Exactly solvable pieces for the spin-5/2 Heisenberg model on the maple-leaf lattice with centred hexagons, J = (1, 1/2, 1/3, 1)

Spins 5/2 sit on the infinite maple-leaf lattice with centred hexagons. Its 2D cell has seven sites (A1 to A6, B), and A5(0,−1) is A5 shifted by (0,−1) cells. Each cell's 21 bonds form four symmetry classes:
class 1, J₁ = 1: A1–A3, A1–A4, A2–A5(0,−1), A2–A6(0,−1), A3–A4, A5–A6 (making triangles)
class 2, J₂ = 1/2: A1–A2, A3–A6, A4–A5(1,0) (making dimers)
class 3, J₃ = 1/3: A1–A5(1,0), A1–A6(0,−1), A2–A3, A2–A4(−1,−1), A3–A5, A4–A6 (making hexagons)
class 4, J₄ = 1: A1–B(1,0), A2–B, A3–B, A4–B(1,1), A5–B, A6–B(1,1) (spokes, making six-arm stars)
H = Σ J Sᵢ·Sⱼ counts each bond once, with ħ = 1. Bound the ground-state energy per site, e.

Decimal bounds are rounded outwards (lower ones down, upper ones up). Gaps and percentages come from the printed numbers.

Let cₖ be the mean of ⟨S·S⟩ over class k. The classes have 6/7, 3/7, 6/7 and 6/7 bonds per site, so e = (6/7)c₁ + (3/14)c₂ + (2/7)c₃ + (6/7)c₄. An operator inequality on a small piece, averaged over its symmetry copies, constrains c₁, c₂, c₃ and c₄ in any state. Minimizing e under such constraints gives a lower bound. A piece's sites are numbered as listed, and a sum of spins shares its letter with its quantum number.

Single bonds allow −35/4 ≤ c₁, c₂, c₃, c₄ ≤ 25/4, so e ≥ −155/8, with the optimum c = (−35/4, −35/4, −35/4, −35/4).

Stars.
(a) On the four-arm star {A1, A2, A3, A4, B(1,0)}, K = S₂+S₃+S₄+S₅ and T = S₁+K give S₁·K = (1/2)T(T+1) − (1/2)K(K+1) − 35/8, with minimum −55/2 at (K, T) = (10, 15/2) (next −25 at (9, 13/2), then −45/2 at (8, 11/2)). Its bonds 1–3, 1–4 (class 1), 1–2 (class 2) and 1–5 (class 4) give 2c₁ + c₂ + c₄ ≥ −55/2, which the last optimum's −35 violates.
(b) The four-arm star {A1, A3, A4, A5(1,0), B(1,0)} has the levels of (a). Its bonds 1–2, 1–3 (class 1), 1–4 (class 3) and 1–5 (class 4) give 2c₁ + c₃ + c₄ ≥ −55/2, which the last optimum's −35 violates.
(c) On the five-arm star {A1, A3, A4, A5(1,0), A6(0,−1), B(1,0)}, K = S₂+…+S₆ and T = S₁+K give S₁·K = (1/2)T(T+1) − (1/2)K(K+1) − 35/8, with minimum −135/4 at (K, T) = (25/2, 10) (next −125/4 at (23/2, 9), then −115/4 at (21/2, 8)). Its bonds 1–2, 1–3 (class 1), 1–4, 1–5 (class 3) and 1–6 (class 4) give 2c₁ + 2c₃ + c₄ ≥ −135/4, which the last optimum's −175/4 violates.
(d) On the six-arm star {B, A2, A3, A5, A1(−1,0), A4(−1,−1), A6(−1,−1)}, K = S₂+…+S₇ and T = S₁+K give S₁·K = (1/2)T(T+1) − (1/2)K(K+1) − 35/8, with minimum −40 at (K, T) = (15, 25/2) (next −75/2 at (14, 23/2), then −35 at (13, 21/2)). Its six bonds of class 4 give 6c₄ ≥ −40, which the last optimum's −105/2 violates.
By (a), (b), (c) and (d), e = (3/14)(2c₁ + c₂ + c₄) + (1/7)(2c₁ + c₃ + c₄) + (1/14)(2c₁ + 2c₃ + c₄) + (1/14)(6c₄) ≥ −165/28 − 55/14 − 135/56 − 20/7 = −845/56, now at c = (−175/24, −25/4, −25/4, −20/3).

Simplices.
(e) On the triangle {A1, A6(0,−1), B(1,0)}, T = S₁+S₂+S₃ gives S₁·S₂ + S₁·S₃ + S₂·S₃ = (1/2)T(T+1) − 105/8, with minimum −51/4 at T = 1/2 (next −45/4 at 3/2, then −35/4 at 5/2). Its bonds 1–2 (class 3) and 1–3, 2–3 (class 4) give c₃ + 2c₄ ≥ −51/4, which the last optimum's −235/12 violates.
(f) The triangle {A1, A3, A4} has the levels of (e). Its three bonds of class 1 give 3c₁ ≥ −51/4, which the last optimum's −175/8 violates.
The new optimum also rests on a piece of an earlier kind.
(g) On the two-arm star {A1, A2, B(1,0)}, K = S₂+S₃ and T = S₁+K give S₁·K = (1/2)T(T+1) − (1/2)K(K+1) − 35/8, with minimum −15 at (K, T) = (5, 5/2) (next −25/2 at (4, 3/2), then −23/2 at (5, 7/2)). Its bonds 1–2 (class 2) and 1–3 (class 4) give c₂ + c₄ ≥ −15, which the last optimum's −155/12 satisfies.
By (g), (d), (e) and (f), e = (3/14)(c₂ + c₄) + (1/84)(6c₄) + (2/7)(c₃ + 2c₄) + (2/7)(3c₁) ≥ −45/14 − 10/21 − 51/14 − 51/14 = −461/42, now at c = (−17/4, −25/3, 7/12, −20/3).

Complete multipartite pieces gain nothing, as c = (−17/4, −25/3, 7/12, −20/3) still satisfies all 4 inequalities kept for these pieces, which aren't listed here.

Pieces with weighted inner bonds.
(h) On the braced square {A2, A4, A1, A3}, K = S₁+S₂, L = S₃+S₄ and T = K+L give K·L + 2S₃·S₄ = (1/2)T(T+1) + (1/2)L(L+1) − (1/2)K(K+1) − 35/2, with minimum −47/2 at (K, L, T) = (5, 2, 3) and (5, 3, 2) (next −43/2). Its bonds 2–3, 2–4, 3–4 (class 1), 1–3 (class 2) and 1–4 (class 3), counted with their weights, give 4c₁ + c₂ + c₃ ≥ −47/2, which the last optimum's −99/4 violates.
(i) On the tailed triangle {A1, A2, A3, A4}, K = S₃+S₄, L = S₂+K and T = S₁+L give 6S₁·L + 5S₃·S₄ = 3T(T+1) − 3L(L+1) + (5/2)K(K+1) − 70, with minimum −445/4 at (K, L, T) = (2, 9/2, 2) and (3, 11/2, 3) (next −425/4 at (1, 7/2, 1) and (4, 13/2, 4)). Its bonds 1–3, 1–4, 3–4 (class 1) and 1–2 (class 2), counted with their weights, give 17c₁ + 6c₂ ≥ −445/4, which the last optimum's −489/4 violates.
(j) On the three-triangle windmill {B, A2, A4(−1,−1), A3, A5, A1(−1,0), A6(−1,−1)}, K = S₂+S₃, L = S₄+S₅, M = S₆+S₇, N = K+L+M and T = S₁+N give 8S₁·N + 5S₆·S₇ + 5S₄·S₅ + 5S₂·S₃ = 4T(T+1) − 4N(N+1) + (5/2)M(M+1) + (5/2)L(L+1) + (5/2)K(K+1) − 665/4, with minimum −965/4 at (K, L, M, N, T) = (3, 3, 3, 9, 13/2), (3, 3, 4, 10, 15/2), (3, 4, 4, 11, 17/2) and (4, 4, 4, 12, 19/2) (next −945/4), up to swapping like groups of sites. Its bonds 2–3, 4–5, 6–7 (class 3) and 1–2, 1–3, 1–4, 1–5, 1–6, 1–7 (class 4), counted with their weights, give 15c₃ + 48c₄ ≥ −965/4, which the last optimum's −1245/4 violates.
By (f), (h), (i) and (j), e = (11/144)(3c₁) + (1/56)(4c₁ + c₂ + c₃) + (11/336)(17c₁ + 6c₂) + (1/56)(15c₃ + 48c₄) ≥ −187/192 − 47/112 − 4895/1344 − 965/224 = −299/32, now at c = (−17/4, −13/2, 0, −965/192).

Trial states give upper bounds.
Point the spins in a plane, with A1 at 0°, A2 at 180°, A3 at 120°, A4 at 240°, A5 at 180°, A6 at 300°, B at 330°, and turn them by 240° and 240° per cell along the two axes. Then c₁ = (25/4)cos 120°, c₂ = (25/4)cos 180°, c₃ = (25/4)cos 60° and c₄ = (25/4)cos 150°, so e ≤ −7.7644.
Put A2, A4, A6 and B down and A1, A3 and A5 up, reversing with each step along the second axis. Then 4 of 6, 3 of 3, 2 of 6 and 5 of 6 bonds are antiparallel, so c = (−25/12, −25/4, 25/12, −25/6) and e ≤ −1025/168 < −6.1011.
On each antiparallel bond of class 1, 2 or 4, with i up and j down, now apply exp(−2iθ SˣᵢSʸⱼ), and write s = sin θ, u = cos θ. These gates commute, and a partner of spin S shortens a site's mean spin by u^(2S). Summing 2S over a site's partners gives m = 15 (A1, A3, A5), 10 (A2), 20 (A4, A6) and 25 (B). With g = uᵐ⁻¹, a gated bond's ⟨S·S⟩ is multiplied by gᵢgⱼ + s(gᵢ + gⱼ), and any other's by u^(2S) for each partner that its ends don't share:
  c₁ = (25/24)u¹⁵ + (25/24)u²⁰ − (25/24)u²⁸ − (25/8)u³³ − (25/24)su⁹ − (25/8)su¹⁴ − (25/6)su¹⁹
  c₂ = −(25/12)u²³ − (25/6)u³³ − (25/12)su⁹ − (25/4)su¹⁴ − (25/6)su¹⁹
  c₃ = (25/12)u¹⁰ + (25/24)u¹⁵ + (25/24)u²⁰ − (25/24)u²⁵ − (25/24)u³⁰
  c₄ = (25/24)u³⁵ − (25/8)u³⁸ − (25/12)u⁴³ − (25/8)su¹⁴ − (25/12)su¹⁹ − (125/24)su²⁴
At s = 0.07, c ≈ (−2.41948, −6.65492, 2.08121, −4.45947) and e ≤ −6.7276.

Each row keeps the pieces above it, except in the last column. Gaps run from the exact fractions above to the −7.7644 of the coplanar state, relative to its magnitude.
pieces added | inequalities kept for these pieces (the strongest for each left side) | e ≥ | gap | e ≥ from these and single bonds
single bonds | 8 | −19.3750 | 150% | −19.3750
stars | 29 | −15.0893 | 94% | −15.0893
simplices | 3 | −10.9762 | 41% | −11.6608
complete multipartite pieces | 4 | −10.9762 | 41% | −17.5893
pieces with weighted inner bonds | 1104 | −9.3438 | 20% | −9.3929
The last column also rests on:
  2c₁ + 2c₃ ≥ −30, from equal weights on the square {A1, A2, A3, A6(0,−1)} (opposite corners first)
  c₁ + c₂ + 2c₄ ≥ −30, from equal weights on the square {A1, B, A2, A3} (opposite corners first)
  21c₁ ≥ −375/4, from weights 8 (1–2, 1–3) and 5 (2–3) on the triangle {A1, A3, A4}
  for simplices, e = (3/14)c₂ + (2/7)c₄ + (2/7)(c₃ + 2c₄) + (2/7)(3c₁) ≥ −15/8 − 5/2 − 51/14 − 51/14 = −653/56
  for complete multipartite pieces, e = (5/14)c₁ + (3/7)c₄ + (1/7)(2c₁ + 2c₃) + (3/14)(c₁ + c₂ + 2c₄) ≥ −25/8 − 15/4 − 30/7 − 45/7 = −985/56
  for pieces with weighted inner bonds, e = (11/1008)(21c₁) + (1/56)(4c₁ + c₂ + c₃) + (11/336)(17c₁ + 6c₂) + (1/56)(15c₃ + 48c₄) ≥ −1375/1344 − 47/112 − 4895/1344 − 965/224 = −263/28
Of the inequalities kept in all rows together, 1127 aren't printed above, as no bound in the table needs them.

So −9.3438 ≤ e ≤ −7.7644. The coplanar state, with c ≈ (−3.125, −6.25, 3.125, −5.4127), leaves slack 3.3750 in (f), 7.8750 in (h), 20.6250 in (i) and 28.3154 in (j). Multiplied by 11/144, 1/56, 11/336 and 1/56, that is 16%, 9%, 43% and 32% of the gap of 1.5794. With e ≤ −7.7644, single bonds and the lettered inequalities force −4.250 ≤ c₁ ≤ −1.695; c₂ ≤ 1.470; c₃ ≥ −7.660; −6.667 ≤ c₄ ≤ −2.545.